Hydrogen in a hard sphere with a rhombic field

In atomic units and without spin, H = ½p² − 1/r + 0.09(x² − y²) in the continuum ball r < 3, with ψ = 0 at its wall. Enclose E, the lowest level with L_z ≡ 1 mod 2, even parity in y and odd parity in z. Levels are counted within that sector.

Bounds are rounded outwards (lower ones and floors down, upper ones up). Gaps come from the printed numbers.

Split off U = 0.09(x² − y²), which is at least −0.81 in the ball. The rest separates, and local energies bound its first levels:
level | orbital (m) | at least | with U = −0.81
1 | 3d (1) | 1.292 | 0.482
2 | 5g (1) | 3.237 | 2.427
3 | 5g (3) | 3.237 | 2.427
4 | 4d (1) | 3.909 | 3.099
5 | 7i (1) | 5.689 | 4.879

Try f = r²(3 − r)Y(2, 1), where Y(ℓ, m) are normalized spherical harmonics with Condon–Shortley signs, taken real and going as cos mφ.
  (x² − y²)Y(2, 1) = r²[(2/7)Y(2, 1) + (√42/21)Y(4, 3) − (√6/21)Y(4, 1)], and ⟨r²⟩ = 252/55.
With ⟨½p²⟩ = 2 and ⟨1/r⟩ = 1/2, E ≤ 2 − 0.5 + 0.11782 ≤ 1.618, and the variance is 1.851. Temple's bound E ≥ ⟨H⟩ − variance/(ρ − ⟨H⟩) needs a floor ρ under level 2 but above ⟨H⟩, and 2.427 is one.

To raise it, replace U by sU − 0.81(1 − s), so that every level rises with s. A floor ρ for one level then stays valid at larger s. There, each negative root of (H − ρ)v = μ(H − ρ)²v in a basis gives a floor ρ + 1/μ for one of the levels below (Lehmann). With 168 polynomials, and each s chosen beforehand from their Ritz values:
s | floor used | new floors, from level 1 | seconds, given the matrices
1 | 4.879 for level 5 | 1.381, 3.180, 3.384, 4.000 | 0.01
With ρ = 3.180 as the floor for level 2, the single function f gives about 1.6178 − 1.851/1.562, so E ≥ 0.4. Four orthogonal functions, each normalized, do better:
function | row of H | row of H² | coefficient
r²(3 − r)Y(2, 1) | 1.61782, 0.88701, 0.13547, 0 | 4.46870, 10.41376, 0.84694, 0.44678 | 100
r²(3 − r)(r − 21/10)Y(2, 1) | 0.88701, 4.84783, 0.08404, 0.10388 | 10.41376, 45.25302, 1.15123, 2.00508 | −23
r⁴(3 − r)Y(4, 3) | 0.13547, 0.08404, 3.90000, 2.01511 | 0.84694, 1.15123, 26.16278, 53.14888 | −7
r⁴(3 − r)(r − 33/14)Y(4, 3) | 0, 0.10388, 2.01511, 9.44949 | 0.44678, 2.00508, 53.14888, 194.36740 | 2
That mixture has ⟨H⟩ ≈ 14662.77687/10582 ≈ 1.38563, ⟨H²⟩ ≈ 20473.05346/10582 ≈ 1.93471 and variance 0.0147, so 1.3774 ≤ E ≤ 1.3857.

Lehmann's lower bound is Temple's for the best mixture. Here it and Ritz's upper bound use polynomials in r, x, y and z that vanish at the wall, and Δ ≈ 1.80 is the distance to level 2.
degree | functions | Lehmann from 2.427 | Lehmann from 3.180 | Ritz | gap/Δ | seconds, given the matrices
3 | 1 | −0.7 | 0.4 | 1.7 | 0.72 | 0.004
4 | 2 | 1.365 | 1.376 | 1.391 | 0.0083 | 0.005
5 | 5 | 1.369 | 1.3778 | 1.3848 | 0.0039 | 0.005
6 | 8 | 1.38138 | 1.38172 | 1.38194 | 1.2e-4 | 0.005
7 | 14 | 1.38176 | 1.381857 | 1.381901 | 2.4e-5 | 0.004
9 | 30 | 1.38188782 | 1.38188802 | 1.38188818 | 8.9e-8 | 0.005

The best function has ⟨x² − y²⟩ ≈ 0.899 (f has 1.31), and its largest weights are 0.99606 on Y(2, 1), 0.00357 on Y(4, 3), 3.6e-4 on Y(4, 1), 5.3e-6 on Y(6, 5) and 2.5e-7 on Y(6, 1) (uncertified).

Scaling the applied field:
factor | steps in s | level 2's floor before | after | lower | upper
0.1 | 0 | 3.156 | 3.156 | 1.30244 | 1.30245
0.3 | 1 | 2.994 | 3.222 | 1.32124 | 1.32125
0.7 | 2 | 2.670 | 3.199 | 1.35687 | 1.35688
1 | 1 | 2.427 | 3.180 | 1.38188 | 1.38189
1.3 | 1 | 2.184 | 3.159 | 1.40542 | 1.40543